How low can the lattice energy of rigid-ion ScNbO₄ be, over all crystal structures?

Ions are modelled as classical hard spheres with central point charges: Sc³⁺ of radius 0.75 Å, Nb⁵⁺ of radius 0.65 Å and O²⁻ of radius 1.4 Å. Two ions that don't overlap have the energy Z_i Z_j/r, with r in Å, so the unit is e²/(4πε₀ Å), about 14.4 eV. The radii only define a model, which needn't reproduce a real compound. Bound E₀, the infimum of the Ewald energy per formula unit over all periodic arrangements with the composition ScNbO₄, at any density and with any cell.

Bounds are rounded outwards (lower ones down, upper ones up). Gaps come from the printed bounds.

Onsager spreads each charge over its ion's surface. By Newton's theorem no pair energy changes, and the total with the self-energies Z²/(2R) is a nonnegative field energy. So E₀ ≥ −(9/0.75 + 25/0.65 + 16/1.4)/2 ≈ −(12 + 38.4615 + 11.4286)/2 ≥ −31.0. Shells of like sign may overlap, since that only lowers their repulsion. So the cations' shells can grow by δ if the anions' shrink by δ. The best δ solves 9/(0.75 + δ)² + 25/(0.65 + δ)² = 16/(1.4 − δ)², and δ = 0.56 gives E₀ ≥ −(9/1.31 + 25/1.21 + 16/0.84)/2 ≈ −(6.8702 + 20.6612 + 19.0476)/2 ≥ −23.29.

The contact distances are Sc–Sc 1.5, Sc–Nb 1.4, Sc–O 2.15, Nb–Nb 1.3, Nb–O 2.05, O–O 2.8, and the radius ratios are 0.54 and 0.46. Each structure type (or its antitype) below has its free parameters tuned within a range and is shrunk until ions touch. Only the nearest shells are listed.
type | O around Sc | O around Nb | touching, to 0.5% | volume (Å³) | E, at most
zircon (c/a = 1.05) | 4 at 2.15, 4 at 3.91 | 4 at 2.06, 4 at 2.82 | Sc–O, O–O | 98.2 | −17.77
TlAlF₄ (c/a = 1.68) | 8 at 3.22, 8 at 4.01 | 6 at 2.05, 16 at 4.59 | Nb–O, O–O | 116 | −17.29
The first is I4₁/amd (origin choice 1) with a = 7.205 and c/a = 1.05, Nb at (0, 0, 0), Sc at (0, 0, 1/2), O at (0, 0.22, 0.308).
The zircon type lies 5.52 above the better smearing bound. No shells overlap in it, so all of that is field energy.

More generally, replace each pair energy by a smooth h_ij(r) that is no larger beyond contact. If the matrix of Fourier transforms ĥ_ij(k) is positive semidefinite, the sum of h over all pairs and self-pairs is a sum of squares over k, so E₀ ≥ −[h_ScSc(0) + h_NbNb(0) + 4h_OO(0)]/2. A semidefinite program takes h_ij as a Gaussian-smoothed pair energy plus a polynomial in r² times a Gaussian, and interval arithmetic verifies it. Its dual is the relaxed optimum, a set of neighbour shells (uncertified, and counted only above 0.02 neighbours) that no crystal need have. Gaps are relative to the best lattice energy found.
method | O touching Sc | O touching Nb | h_ScSc(0), h_NbNb(0), h_OO(0) | lower bound | gap | seconds (per Gaussian width)
ionic radii | – | – | 12.000, 38.462, 2.857 | −31.0 | 74% | –
shifted radii | – | – | 6.870, 20.661, 4.762 | −23.29 | 31% | –
degree 3 | 5.04 | 9.04 | 5.193, 15.297, 4.974 | −20.20 | 14% | 0.3
degree 7 | 4.85 | 8.21 | 5.236, 15.456, 4.686 | −19.72 | 11% | 0.6
degree 15 | 4.79 | 8.11 | 5.239, 15.461, 4.663 | −19.68 | 11% | 1.3
degree 23 | 4.78 | 8.11 | 5.239, 15.461, 4.663 | −19.68 | 11% | 2.5
So −19.68 ≤ E₀ ≤ −17.77.

nearest shells | relaxed optimum | zircon type
Sc around Sc | 9.15 at 3.78, 0.34 at 4.57 | 4 at 4.07, 8 at 6.35
Nb around Sc | 2.13 at 3.68, 0.95 at 5.87 | 2 at 3.78, 4 at 4.07
O around Sc | 4.78 at 2.15, 11.3 at 3.89 | 4 at 2.15, 4 at 3.91
Nb around Nb | 11.3 at 3.59, 1.09 at 4.34 | 4 at 4.07, 8 at 6.35
O around Nb | 8.11 at 2.05, 20.7 at 3.79 | 4 at 2.06, 4 at 2.82
O around O | 12.1 at 2.80, 11.7 at 4.20 | 1 at 2.80, 2 at 2.98
Without the hard cores between like charges, the bound falls to −20.86, and the optimum has O–O pairs at 2.25.